Josephson-coupled rotors on an open chain of seven sites

Each site has an angle θᵢ of period 2π, with Lᵢ = −i∂/∂θᵢ and θᵢⱼ = θᵢ − θⱼ. Enclose the lowest eigenvalue E₀ of
  (a) H = 2L₁² + L₂² + 3L₃² + 2L₄² + 3L₅² + L₆² + 3L₇² − 8 cos θ₁₂ − 20 cos θ₂₃ − 20 cos θ₃₄ − 6 cos θ₄₅ − 20 cos θ₅₆ − 6 cos θ₆₇
  (b) H = L₁² + L₂² + L₃² + 3L₄² + L₅² + L₆² + L₇² − 12 cos θ₁₂ − 60 cos θ₂₃ − 60 cos θ₃₄ − 60 cos θ₄₅ − 60 cos θ₅₆ − 12 cos θ₆₇
  (c) H = 3L₁² + 3L₂² + L₃² + 3L₄² + L₅² + 3L₆² + 3L₇² − 12 cos θ₁₂ − 16 cos θ₂₃ − 16 cos θ₃₄ − 16 cos θ₄₅ − 16 cos θ₅₆ − 12 cos θ₆₇
  (d) H = 3L₁² + 3L₂² + L₃² + L₄² + 3L₅² + L₆² + 3L₇² − 60 cos θ₁₂ − 60 cos θ₂₃ − 16 cos θ₃₄ − 16 cos θ₄₅ − 60 cos θ₅₆ − 20 cos θ₆₇

Bounds are rounded outwards (lower ones down, upper ones up). Percentages come from the rounded numbers as printed.

(a) For positive ψ, the least value of Hψ/ψ is a lower bound (Barta). Take ln ψ = cos θ₁₂ + cos θ₂₃ + cos θ₃₄ + (1/2) cos θ₄₅ + cos θ₅₆ + (1/2) cos θ₆₇. With aᵢⱼ for its coefficients and sᵢ = Σⱼ aᵢⱼ, Lᵢ²ψ/ψ = Σⱼ aᵢⱼ cos θᵢⱼ − (Σⱼ aᵢⱼ sin θᵢⱼ)², and by Cauchy–Schwarz the square is at most sᵢΣⱼ aᵢⱼ sin²θᵢⱼ. The sites have s = 1, 2, 2, 3/2, 3/2, 3/2, 1/2. For H = Σ CᵢLᵢ² − Σ Jᵢⱼ cos θᵢⱼ, a bond with cosine c then contributes at least −aᵢⱼ(Cᵢsᵢ + Cⱼsⱼ)(1 − c²) − [Jᵢⱼ − aᵢⱼ(Cᵢ + Cⱼ)]c:
  1–2: −4(1 − c²) − 5c ≥ −89/16, at c = 5/8
  2–3: −8(1 − c²) − 16c ≥ −16, at c = 1
  3–4: −9(1 − c²) − 15c ≥ −61/4, at c = 5/6
  4–5: −(15/4)(1 − c²) − (7/2)c ≥ −137/30, at c = 7/15
  5–6: −6(1 − c²) − 16c ≥ −16, at c = 1
  6–7: −(3/2)(1 − c²) − 4c ≥ −4, at c = 1
Adding the minima, E₀ ≥ −61.3792.

For an upper bound, take cos⁴(θ₁₂/2) cos⁶(θ₂₃/2) cos⁴(θ₃₄/2) cos²(θ₄₅/2) cos⁶(θ₅₆/2) cos²(θ₆₇/2). These bonds form a tree, so their angles are independent. A power n has ⟨cos θ⟩ = n/(n + 1), and adds n²/(8n − 4) to ⟨L²⟩ at each end. So ⟨H⟩ = 3·(4/7) + 4·(9/11) + 5·(4/7) + 5·(1/3) + 4·(9/11) + 4·(1/3) − 8·(4/5) − 20·(6/7) − 20·(4/5) − 6·(2/3) − 20·(6/7) − 6·(2/3) ≤ −50.5688.

Hence −61.3792 ≤ E₀ ≤ −50.5688, a gap of 37% of the trial energy's height above the classical minimum (80 − 50.5688 = 29.4312).

(b) Take ln ψ = cos θ₁₂ + 3 cos θ₂₃ + (3/2) cos θ₃₄ + 2 cos θ₄₅ + 3 cos θ₅₆ + cos θ₆₇. The sites have s = 1, 4, 9/2, 7/2, 5, 4, 1. The bonds give
  1–2, 6–7: −5(1 − c²) − 10c ≥ −10, at c = 1
  2–3: −(51/2)(1 − c²) − 54c ≥ −54, at c = 1
  3–4: −(45/2)(1 − c²) − 54c ≥ −54, at c = 1
  4–5: −31(1 − c²) − 52c ≥ −1637/31, at c = 26/31
  5–6: −27(1 − c²) − 54c ≥ −54, at c = 1
Adding the minima, E₀ ≥ −7279/31 ≥ −234.8065.

For an upper bound, take cos⁶(θ₁₂/2) cos¹⁴(θ₂₃/2) cos¹⁰(θ₃₄/2) cos¹⁰(θ₄₅/2) cos¹⁴(θ₅₆/2) cos⁶(θ₆₇/2). So ⟨H⟩ = 2·(9/11) + 2·(49/27) + 4·(25/19) + 4·(25/19) + 2·(49/27) + 2·(9/11) − 12·(6/7) − 60·(14/15) − 60·(10/11) − 60·(10/11) − 60·(14/15) − 12·(6/7) ≤ −220.6040.

Hence −234.8065 ≤ E₀ ≤ −220.6040, a gap of 33% of the trial energy's height above the classical minimum (264 − 220.604 = 43.396).

(c) Take ln ψ = (1/2) cos θ₁₂ + cos θ₂₃ + cos θ₃₄ + cos θ₄₅ + cos θ₅₆ + (1/2) cos θ₆₇. The sites have s = 1/2, 3/2, 2, 2, 2, 3/2, 1/2. The bonds give
  1–2, 6–7: −3(1 − c²) − 9c ≥ −9, at c = 1
  2–3, 5–6: −(13/2)(1 − c²) − 12c ≥ −313/26, at c = 12/13
  3–4, 4–5: −8(1 − c²) − 12c ≥ −25/2, at c = 3/4
Adding the minima, E₀ ≥ −872/13 ≥ −67.0770.

For an upper bound, take cos⁴(θ₁₂/2) cos⁴(θ₂₃/2) cos⁴(θ₃₄/2) cos⁴(θ₄₅/2) cos⁴(θ₅₆/2) cos⁴(θ₆₇/2). So ⟨H⟩ = 6·(4/7) + 4·(4/7) + 4·(4/7) + 4·(4/7) + 4·(4/7) + 6·(4/7) − 12·(4/5) − 16·(4/5) − 16·(4/5) − 16·(4/5) − 16·(4/5) − 12·(4/5) = −272/5 = −54.4.

Hence −67.0770 ≤ E₀ ≤ −54.4, a gap of 38% of the trial energy's height above the classical minimum (88 − 54.4 = 33.6).

(d) Take ln ψ = (3/2) cos θ₁₂ + 2 cos θ₂₃ + (3/2) cos θ₃₄ + (1/2) cos θ₄₅ + (5/2) cos θ₅₆ + cos θ₆₇. The sites have s = 3/2, 7/2, 7/2, 2, 3, 7/2, 1. The bonds give
  1–2: −(45/2)(1 − c²) − 51c ≥ −51, at c = 1
  2–3: −28(1 − c²) − 52c ≥ −365/7, at c = 13/14
  3–4: −(33/4)(1 − c²) − 13c ≥ −1765/132, at c = 26/33
  4–5: −(11/2)(1 − c²) − 14c ≥ −14, at c = 1
  5–6: −(125/4)(1 − c²) − 50c ≥ −205/4, at c = 4/5
  6–7: −(13/2)(1 − c²) − 16c ≥ −16, at c = 1
Adding the minima, E₀ ≥ −197.7641.

For an upper bound, take cos⁸(θ₁₂/2) cos¹⁰(θ₂₃/2) cos⁸(θ₃₄/2) cos⁴(θ₄₅/2) cos¹⁰(θ₅₆/2) cos⁶(θ₆₇/2). So ⟨H⟩ = 6·(16/15) + 4·(25/19) + 2·(16/15) + 4·(4/7) + 4·(25/19) + 4·(9/11) − 60·(8/9) − 60·(10/11) − 16·(8/9) − 16·(4/5) − 60·(10/11) − 20·(6/7) ≤ −181.9712.

Hence −197.7641 ≤ E₀ ≤ −181.9712, a gap of 32% of the trial energy's height above the classical minimum (232 − 181.9712 = 50.0288).